A Landau-level droplet of five spin-polarized fermions at L = 29 with Gaussian repulsion: bounds from smaller clusters

Five spin-polarized fermions in the plane are restricted to one Landau level, with orbitals of angular momentum 0, 1, 2, … and total angular momentum L = 29, which leaves 164 states. A pair of relative angular momentum m (odd) has the energy V_m = (1/2)^m, as for a Gaussian potential in the lowest level. Bound the least interaction energy E.

Bounds are rounded outwards (lower ones down, upper ones up), the certificate's constant down, and the first term of each S(x) up. Gaps come from the printed numbers.

The energy is Σ V_m n_m, where n_m ≥ 0 is the mean number of pairs with that m, so conditions on the n_m bound it from below. The m of the 10 pairs sum to 5/2 times the part of L that isn't in the centre of mass, so Σ m n_m ≤ 5·29/2 = 72.5, a mean m ≤ 29/4. The optimum, on the convex hull of V_m, is n₇ = 8.75 and n₉ = 1.25, with V₇ = 1/128 and V₉ = 1/512, so E ≥ 8.75·(1/128) + 1.25·(1/512) → 0.07.

The guiding-centre structure factor at wave number √x is a mean square. Averaged over directions, that says S(x) = 2.5 exp(x/2) + Σ n_m L_m(x) ≥ 0, with Laguerre's L_m. With the first term rounded up, that optimum has S(0.5) ≈ 3.22 + 8.75·(−0.518) + 1.25·(−0.453) ≈ −1.9. Imposing it at 19 points up to x = 5 gives 0.29, at n₃ ≈ 0.584, n₅ ≈ 6.95, n₁₃ ≈ 0.501 and n₁₅ ≈ 1.97 (rounded afterwards). The rounded certificate is V_m ≥ 0.2358 − 0.0183 m + 0.0659 L_m(0.5) + 0.157 L_m(0.6) for m = 1, 3, …, 29, so E ≥ 10·0.2358 − 0.0183·72.5 − 0.0659·3.22 − 0.157·3.38 ≥ 0.28. The unrounded certificate, which isn't printed, proves the stronger 0.29.

Clusters give another bound. Let e_k(M) be the least energy of k particles with angular momentum M. Any k of the five have the same energy per pair as the whole, and a mean internal M ≤ 29(k − 1)/4, so the lower convex hull of e_k over all M ≤ 29 bounds that energy. Only M near the mean are listed, but the hull also takes in the others, bounded by diagonalization or by the hull for k − 1.
k = 3, mean M ≤ 29/2: for M = 10 to 19, e₃ ≥ 0.2111, 0.2111, 0.0885, 0.0885, 0.0885, 0.0354, 0.0354, 0.0354, 0.0145, 0.0145. The hull rests on M = 12 and 15, so E ≥ (10/3)·[(1/6)·0.0885 + (5/6)·0.0354] ≥ 0.14.
k = 4, mean M ≤ 87/4: for M = 17 to 26, e₄ ≥ 0.592, 0.3196, 0.3196, 0.3109, 0.2966, 0.1796, 0.1796, 0.1768, 0.1768, 0.0975. The hull rests on M = 18 and 22, so E ≥ (10/6)·[(1/16)·0.3196 + (15/16)·0.1796] ≥ 0.31.

From above, the best single configuration, in the orbitals 0, 5, 7, 8, 9, has n₁, n₃, …, n₁₅ ≈ 1.28, 2.70, 1.96, 0.77, 0.56, 0.68, 1.02, 0.65 and, from all its unrounded n_m, E ≤ 1.05. Diagonalization gives 0.52, 2.61, 2.17, 1.03, 0.74, 0.96, 0.93, 0.62 and E ≤ 0.67.
bound | largest matrix | E ≥ | gap/0.67 | time
pairs | 1 | 0.07 | 90% | –
pairs and S(x) | 1 | 0.29 | 57% | 8 ms
k = 3 | 30 | 0.14 | 79% | 10 ms
k = 4 | 150 | 0.31 | 54% | 40 ms

For L = 26 to 31, the best of these methods, rerun at each L, put E in [0.44, 0.75], [0.40, 0.72], [0.35, 0.71], [0.31, 0.67], [0.28, 0.45], [0.25, 0.45].